Rydberg blockade on an 18-site patch of the kagome lattice, at detuning Δ = 3

18 atoms sit on a triangular grid of spacing 1 (dots are empty):
 .   .   .   .   .   1   .   .
   2   .   .   .   3   .   .
 4   5   6   7   8   9  10  11
   .  12   .  13   .  14   .
 .   .   .  15  16  17   .   .
   .   .   .   .  18   .   .
A radius of 1.3 blockades 25 pairs. No such pair may be doubly excited. In units of half the Rabi frequency, H = −Σ σˣᵢ − Δk on the allowed configurations, where k counts excited atoms and Δ = 3. Bound the lowest energy E₀.

Bounds, including those on Hψ/ψ, ⟨k⟩ and the cliques' levels, are rounded outwards (lower ones down, upper ones up). Widths come from the printed bounds.

Keeping the blockade only inside the cliques {1,3}, {2,4,5}, {6,12}, {7,8,13}, {9,10,14}, {11}, {15}, {16,17,18} enlarges the space, which can only lower the energy. Each clique is then a superatom whose drive grows as √size, with lowest level −(3 + √(9 + 4×3))/2 > −3.792, −(3 + √(9 + 4×2))/2 > −3.562 and −(3 + √(9 + 4×1))/2 > −3.303, so E₀ ≥ −4×3.792 − 2×3.562 − 2×3.303 = −28.898.

Off-diagonal elements are ≤ 0, so E₀ ≥ min Hψ/ψ for any ψ > 0 (Barta). The N(k) configurations with k excitations leave at most F(k) atoms free to be excited. Take ψ = 1.5ᵏ. Then Hψ/ψ (last column) is lowest for an excited set that leaves the most free:
k | N | such a set | its free atoms | F | −k/1.5 − 3k − 1.5F ≥
0 | 1 | {} | {1…18} | 18 | −27
1 | 18 | {1} | {2,4…18} | 16 | −27.67
2 | 128 | {1,11} | {2,4…9,12…18} | 14 | −28.34
3 | 462 | {1,2,11} | {6,7,8,9,12…18} | 11 | −27.5
4 | 908 | {1,2,11,12} | {7,8,9,13…18} | 9 | −28.17
5 | 975 | {1,11,14,15,18} | {2,4…8,12} | 7 | −28.84
6 | 544 | {1,8,11,14,15,18} | {2,4,5,6,12} | 5 | −29.5
7 | 139 | {1,2,7,9,11,12,15} | {17,18} | 2 | −28.67
8 | 12 | {1,2,6,8,11,14,15,18} | {} | 0 | −29.34
So this ψ gives E₀ ≥ −29.50. From above, ψ = 3.6ᵏ weights the rows by N×12.96ᵏ, mostly k = 5 (1.7%), k = 6 (12.2%), k = 7 (40.6%) and k = 8 (45.4%). The unrounded weights give ⟨k⟩ ≥ 7.293, so E₀ ≤ −(3 + 2/3.6)⟨k⟩ ≤ −25.93.

Now let ψ be any function of k. Barta gives E₀ ≥ −29.04 if every ratio r(k) = ψ(k+1)/ψ(k) has F(k)r(k) ≤ 29.04 − 3k − k/r(k−1). Rounding each down:
  r(0) = 29.04/18 → 1.613
  r(1) = (29.04 − 3 − 1/1.613)/16 → 1.588
  r(2) = (29.04 − 6 − 2/1.588)/14 → 1.555
  r(3) = (29.04 − 9 − 3/1.555)/11 → 1.646
  r(4) = (29.04 − 12 − 4/1.646)/9 → 1.623
  r(5) = (29.04 − 15 − 5/1.623)/7 → 1.565
  r(6) = (29.04 − 18 − 6/1.565)/5 → 1.441
  r(7) = (29.04 − 21 − 7/1.441)/2 → 1.591
and finally 29.04 − 24 − 8/1.591 ≈ 0.012 ≥ 0. This is a tridiagonal eigenproblem with squared off-diagonals (k+1)F(k) = 18, 32, 42, 44, 45, 42, 35, 16. Rayleigh's upper bound replaces F(k) by its mean (k+1)N(k+1)/N(k), giving 18, 2²×128/18 ≈ 28.4, 3²×462/128 ≈ 32.5, 4²×908/462 ≈ 31.4, 5²×975/908 ≈ 26.8, 6²×544/975 ≈ 20.1, 7²×139/544 ≈ 12.5, 8²×12/139 ≈ 5.53.

Barta's and Rayleigh's bounds, each optimized separately, with parameters counted after symmetry and widths relative to the 3.2276 that driving provably gains below −24:
  ψ(k), from the two tridiagonal eigenvalues (8 parameters): [−29.0363, −25.9852], 95%
  a factor per excited atom (17 parameters, 0.1 s): [−28.0207, −27.1633], 27%
  × a function of k (24 parameters, 0.3 s): [−27.8629, −27.1640], 22%
  × a factor per free atom (35 parameters, 0.9 s): [−27.3503, −27.2177], 4.1%
  × pair factors at distance 2 in the blockade graph (54 parameters, 2 s): [−27.3406, −27.2180], 3.8%
  eigenvector (all 3187 configurations): [−27.2277, −27.2276]

Eigenvectors also give E₀ ≥ −25.4588 at Δ = 2.75 and −29.0237 at 3.25. By concavity in Δ, the ground state's ⟨k⟩ lies between 4(27.2276 − 25.4588) = 7.0752 and 4(29.0237 − 27.2276) = 7.1844. So a measurement finds one of the 12 maximum independent sets with probability ≥ ⟨k⟩ − 7 ≥ 0.0752 (numerically 0.40).